Stark shift of cyclopropanecarbonyl chloride at 10 kV/cm

Treat cyclopropanecarbonyl chloride (SMILES O=C(Cl)C1CC1), with the dihedral O–C–C–H near 180°, as a rigid rotor with principal axes a, b and c, ignoring nuclear spin and any torsion or inversion (whose tunnelling can average away a component of a real dipole). Its calculated dipole (B3LYP/def2-SVPD) is 2.75 D along the a axis and 2.03 D along the b axis. With no angular momentum about the field, a state is a function of the field's direction n = (x, y, z) in the frame (a, b, c). In GHz, with its rounded rotational constants, a coupling of 0.5034 per D·kV/cm and L = −i n×∇ on the unit sphere,

H = 6.47 L_x² + 1.77 L_y² + 1.56 L_z² − 13.8x − 10.2y.

Bound its lowest eigenvalue E, and how well 10 kV/cm orients the dipole. All claims are about this model, not about experiment.

Bounds, including derived ones and any figure marked "at least", are rounded outwards (lower ones down, upper ones up), and the field term's minimum is rounded down. Gaps and percentages come from the printed bounds.

The field term alone gives E ≥ −17.1605. To use the kinetic energy, take Barta's bound E ≥ min Hψ/ψ with ψ = exp(k·n). The linear part of this local energy is (3.33k_x − 13.8)x + (8.03k_y − 10.2)y, when k_z = 0, and the rest is −6.47(n×k)_x² − 1.77(n×k)_y² − 1.56(n×k)_z². Cancelling the linear part, with k ≈ (4.14, 1.27, 0), proves E ≥ −40.9, worse than before. The better choice k = (1.4, 0.7, 0) has

Hψ/ψ ≈ −9.138x − 4.579y − 0.764x² + 3.058xy − 3.058y² − 6.64z².

Add 6.64(x² + y² + z² − 1), which is zero, and complete the squares:

5.876(x + 0.2602y − 0.7776)² + 3.185(y − 0.3456)² + 0.0005z² − 10.573.

Done in exact fractions, this gives E ≥ −10.58.

From above, k = (1.8, 0.83, 0) has |⟨n⟩| = coth 2|k| − 1/(2|k|) = 0.748469, with |k| = 1.98215, and energy (0.748469/1.98215)(1.665·1.8² + 4.015·0.83² − 13.8·1.8 − 10.2·0.83). Hence E ≤ −9.495.

For a convergent ladder, keep the spherical harmonics up to J, and within the rest replace the field term by its minimum, about −17.1605. That lowers H and leaves only shell J + 1 coupled; higher shells lie above 1.56(J + 2)(J + 3) − 17.1605. At J = 0 the coupled levels solve E = −13.8²/[3(−13.83 − E)] − 10.2²/[3(−9.13 − E)], the rest of shell 1 lies at −8.92, and the bound is the least of all these.

J | lower | Ritz (upper) | gap/|E| | time
0 | −19 | 0 | 199% | 4 ms
1 | −13.1 | −7.8 | 56% | 4 ms
2 | −9.75 | −9.36 | 4.1% | 5 ms
3 | −9.547 | −9.533 | 0.15% | 5 ms
4 | −9.54186 | −9.54160 | 0.0027% | 7 ms
5 | −9.5417905 | −9.5417875 | 3.1×10⁻⁵% | 8 ms
6 | −9.5417900 | −9.5417899 | 1.0×10⁻⁶% | 10 ms

So the exponentials miss E by 11% from below and 0.49% from above, and the ladder passes them at J = 2 and J = 3. Second-order perturbation theory, −(13.8²/3.33 + 10.2²/8.03)/3 = −23.4, is too low by at least 13. Harmonic libration about the field, with quanta 7.317 and 10.85, gives half their sum less 17.1605, or −8.077, too high by at least 1.4. Taken alone, the dipole along a gives [−7.8865, −7.8864] and the dipole along b gives [−3.3987, −3.3986]; their sum is too low by at least 1.7.

E is concave in the field, and its slope against the relative field is −√(13.8² + 10.2²)⟨cos⟩, for the angle between dipole and field. At 9.9 and 10.1 kV/cm it is at least −9.41571 and −9.66811, against at most −9.54178 midway. So (−9.41571 + 9.54178)/0.01 ≤ √(13.8² + 10.2²)⟨cos⟩ ≤ (−9.54178 + 9.66811)/0.01, and for cyclopropanecarbonyl chloride ⟨cos⟩ lies in [0.7346, 0.7362]. The last Ritz state has ⟨n⟩ = (0.68, 0.317, 0), uncertified, for a dipole along (0.804, 0.594, 0). The next eigenvalue of this H, 3.33 above E without a field, lies in [−0.4107451, −0.4107439] by the last row's matrices, which is 9.13104 to 9.13105 above it.

Gaps and ratios use the printed bounds unless stated. Intermediate decimals and uncertified values are each rounded from full precision, but the libration estimate uses the printed ones. The comparisons with E use the table's best bounds, which are tighter than the worked exponentials'.